Enclosing the natural occupation numbers of [NH₂CHCHNH₂]⁺

C₂H₆N₂⁺ is the planar all-trans zigzag NH₂–CH–CH–NH₂, numbered 1 to 4 in that order. Its chain bonds lie in the yz plane at ±30° to +y, with the even atoms towards +z, and all its angles are 120°. Its bonds, and their symmetric copies, are N1–C2 = 1.34, C2–C3 = 1.41, N–H = 1.01 and C–H = 1.09 Å. Ĥ is the Coulomb Hamiltonian of 5 π electrons (26 more are frozen) in 4 orbitals: π₁² π₂² π₃¹ of Hartree–Fock (ROHF) in cc-pVDZ, and the virtual π combination closest to the STO-3G space. Its rounded integrals define a finite-basis problem, not the continuum one. Energies are in mEh, with totals counted from E(ROHF) = −187.898 Eh. The spin-averaged Fock levels are π₁ −740 (29% each on N1 and N4), π₂ −670 (42% each on N1 and N4), π₃ −319 (29% each on C2 and C3) and π₄ 95 (42% each on C2 and C3). Percentages are uncertified weights of orbitals on atoms and, below, of vectors in excitations i → a of the ROHF determinant (only the largest are listed).

ψ is the lowest of 10 ²Au states (in C₂h), and n₁ ≥ … ≥ n₄ are the eigenvalues of its spin-summed one-electron density matrix. Given sharp floors L under its energy and β under the next level, bound them from the energies E and occupations of trial states φ: Ritz vectors in the Hartree–Fock determinant's Krylov spaces. Bounds are rounded outwards. Widths are taken from the printed bounds; other table entries, intermediate steps and diagnostics use unrounded values.

The margin (±) from Weyl's inequality is rounded up.

The second ²Au level (86% π₁ → π₃), rounded down, is β = 234. A verified Cholesky factorization of Ĥ − β plus a rank-one term proves that only ψ lies below it (this step needs the whole matrix, and is not timed below). A converged Temple bound gives L ≈ −15.622. By Eckart, the angle between φ and ψ has sin²θ ≤ (E − L)/(β − L). Half of any orbital's occupation is a probability, sin²α, and no measurement separates two states by more than their angle, so α moves by at most θ. By min–max this holds for each n_k.

Krylov 2 lies 1.1461 above L, so θ ≤ arcsin √(1.1461/249.622) ≈ 0.06782. Its n₄ = 0.0215 has α = 0.1038, so ψ's lies between 2 sin²(0.1038 − θ) and 2 sin²(0.1038 + θ), in [0.002, 0.059]. Its n₂ = 1.9859 has α = 1.4866, so ψ's lies between 2 sin²(1.4866 − θ) and 2 sin²(1.4866 + θ), in [1.954, 2]. Weyl's inequality with the trace distance gives only n₄ = 0.0215 ± 0.136, which does not even prove it positive. The last column divides by the uncertified true n₄ = 0.0248.
φ | dimension | ms to find φ | E − L | θ ≤ | true θ (uncertified) | n₂ of φ | of ψ | n₄ of φ | of ψ | width/n₄
ROHF | 1 | <0.1 | 15.6 | 0.253 | 0.14 | 2 | [1.874, 2] | 0 | [0, 0.126] | 5.1
Krylov 2 | 2 | 0.1 | 1.15 | 0.0679 | 0.058 | 1.9859 | [1.954, 2] | 0.0215 | [0.002, 0.059] | 2.3
Krylov 4 | 4 | 0.2 | 0.0681 | 0.0166 | 0.014 | 1.9837 | [1.977, 1.990] | 0.0250 | [0.018, 0.033] | 0.60

With Krylov 4's θ ≤ 0.0166:
occupation | φ's natural orbital | in φ | α | in ψ
n₁ | 100% π₂ | 1.9866 | 1.4888 | [1.980, 1.992]
n₂ | 100% π₁ | 1.9837 | 1.4805 | [1.977, 1.990]
n₃ | 100% π₃ | 1.0047 | 0.7878 | [0.971, 1.038]
n₄ | 100% π₄ | 0.0250 | 0.1119 | [0.018, 0.033]

Between 0.02 and 1.98, a common rule for choosing active orbitals, lies n₃, and n₁, n₂ and n₄ remain undecided. Lowering L by 0.1 would widen n₄ to [0.014, 0.038], by 1 to [0.004, 0.063] and by 10 to [0, 0.187].

Varying C2–C3, with new orbitals, Krylov 4 gives:
C2–C3 | E − L | β − L | θ ≤ | n₂ of φ | of ψ | n₄ of φ | of ψ
1.20 Å | 0.0634 | 260 | 0.0157 | 1.9866 (π₁) | [1.981, 1.992] | 0.0224 (π₄) | [0.016, 0.030]
1.41 Å | 0.0681 | 250 | 0.0166 | 1.9837 (π₁) | [1.977, 1.990] | 0.0250 (π₄) | [0.018, 0.033]
1.60 Å | 0.0660 | 246 | 0.0164 | 1.9817 (π₁) | [1.974, 1.988] | 0.0274 (π₄) | [0.020, 0.036]
1.70 Å | 0.0587 | 244 | 0.0156 | 1.9809 (π₁) | [1.974, 1.987] | 0.0288 (π₄) | [0.021, 0.037]